Sturmian bounds for H₅⁴⁺ as a piece of the triangular lattice

Nuclei 1–5, each of charge 1, are fixed in the xy plane at (0,0), (0,2), (1,1), (2,0) and (2,2), with x in units of 1.5 and y in units of 1.5√3. An electron in ℝ³, at distances r₁, …, r₅ from them, has H = −½Δ − 1/r₁ − … − 1/r₅ in atomic units. We enclose its ground energy E.

Bounds are rounded outwards (lower ones down, upper ones up), and the ratios Mv/v up for E's lower bound and down for its upper one. Gaps and percentages of −E come from the printed bounds.

The point group D₂h makes the sites within {1,2,4,5} equivalent. The table gives the distances Rᵢⱼ, the potential of the other charges Zⱼ, and ⟨H⟩ (rounded up) in each nucleus's own 1s orbital. Distances, overlaps and matrices are shown rounded, but used unrounded.
site | to 1 | to 2 | to 3 | to 4 | to 5 | Σ Zⱼ/Rᵢⱼ | 1s energy
1 | 0 | 5.20 | 3 | 3 | 6 | 1.03 | −1.51
3 | 3 | 3 | 0 | 3 | 3 | 1.33 | −1.82
Site 3 gives E ≤ −1.82, and merging all 5 units of charge gives E ≥ −12.5.

In the inner product of −½Δ + k²/2, k/rᵢ = Σₙ Pᵢₙ/n, where Pᵢₙ projects on the n² Sturmians of shell n about site i (hydrogen orbitals, all with exponent k). So H ≥ −k²/2 exactly when K = Σ ZᵢPᵢₙ/n is at most k (Birman–Schwinger). Past shell N, replacing 1/n by 1/(N+1) raises K and gives a lower bound on E, while replacing it by 0 gives an upper bound. As Σₙ Pᵢₙ = 1, either leaves a finite matrix.

For N = 1, K ≤ 2.5 + ½Σ ZᵢPᵢ₁, and that sum's nonzero eigenvalues are those of Mᵢⱼ = S(Rᵢⱼ)Zⱼ, with the overlap S(R) = (1+kR)e^(−kR). For a positive v, the top one lies between the least and greatest (Mv)ᵢ/vᵢ (Collatz–Wielandt). At k = 3.05, S(3) = 0.0011 and the rest are under 0.0005. With v = 1 the greatest ratio is 1.005. So K ≤ 2.5 + 1.005/2 ≤ 3.05, and E ≥ −4.65125.
For the upper bound, K ≥ Σ ZᵢPᵢ₁. At k = 1.25, S(3) = 0.112, S(5.20) = 0.011 and S(6) = 0.0047. Here are M, with its columns summed over equivalent sites, and a v:
M | 1,2,4,5 | 3 | v | Mv/v
1 | 1.128 | 0.112 | 2 | 1.295
3 | 0.447 | 1 | 3 | 1.297
So K reaches 1.295 ≥ 1.25, and E ≤ −0.78125.

More shells, with k tuned, give these bounds in interval arithmetic. Only functions invariant under D₂h are needed, as the ground state is positive.
N | functions | tail 5/(N+1) | lower | upper | gap/(−E) | time
1 | 2 | 5/2 | −4.51 | −0.81 | 198% | 20 ms
2 | 6 | 5/3 | −2.76 | −1.09 | 90% | 20 ms
3 | 15 | 5/4 | −2.15 | −1.40 | 40% | 20 ms
4 | 28 | 1 | −1.97 | −1.64 | 18% | 20 ms
6 | 76 | 5/7 | −1.890 | −1.831 | 3.2% | 30 ms
8 | 160 | 5/9 | −1.877 | −1.852 | 1.3% | 50 ms
12 | 476 | 5/13 | −1.8698 | −1.8620 | 0.42% | 0.3 s
16 | 1056 | 5/17 | −1.8682 | −1.8648 | 0.18% | 1.4 s
20 | 1980 | 5/21 | −1.8677 | −1.8657 | 0.11% | 5.1 s
From N = 12 to 20 the gap falls like N^−2.7. The upper bound passes site 3's −1.82 by N = 6. An uncertified Ritz calculation in 215 Gaussians gives −1.8668.

A cut only misprices the weight beyond it. Here, uncertified, are the N = 20 trial state's weights ⟨Pᵢₙ⟩ in percent, the Gaussians' ⟨1/rᵢ⟩ = −∂E/∂Zᵢ, and the same derivative of the N = 2 lower bound.
site | n=1 | 2 | 3 | 4 | 5 | 6 | n>6 | ⟨1/rᵢ⟩ | at N=2
1 | 4.7 | 9.3 | 21.0 | 29.0 | 19.6 | 7.8 | 8.6 | 0.363 | 0.983
3 | 56.2 | 26.3 | 10.3 | 4.3 | 1.2 | 0.3 | 1.4 | 0.909 | 1.36
So ⟨−½Δ⟩ ≈ −1.867 + 4×0.363 + 0.909 ≈ 0.49. Cutting only some sites from 12 shells to 2 drops the lower bound from −1.870 to −2.729 for {1,2,4,5} (46% of −E) and −1.887 for {3} (0.91%).

Taking one nucleus away, with the others fixed, releases its repulsion less the rise in E:
removed | N | new E | repulsion lost | net energy released
1 | 10 | [−1.574, −1.562] | [1.0257, 1.0258] | [0.720, 0.735]
3 | 16 | [−1.3031, −1.2973] | [1.3333, 1.3334] | [0.7629, 0.7708]
Losing nucleus 3 provably releases most among these.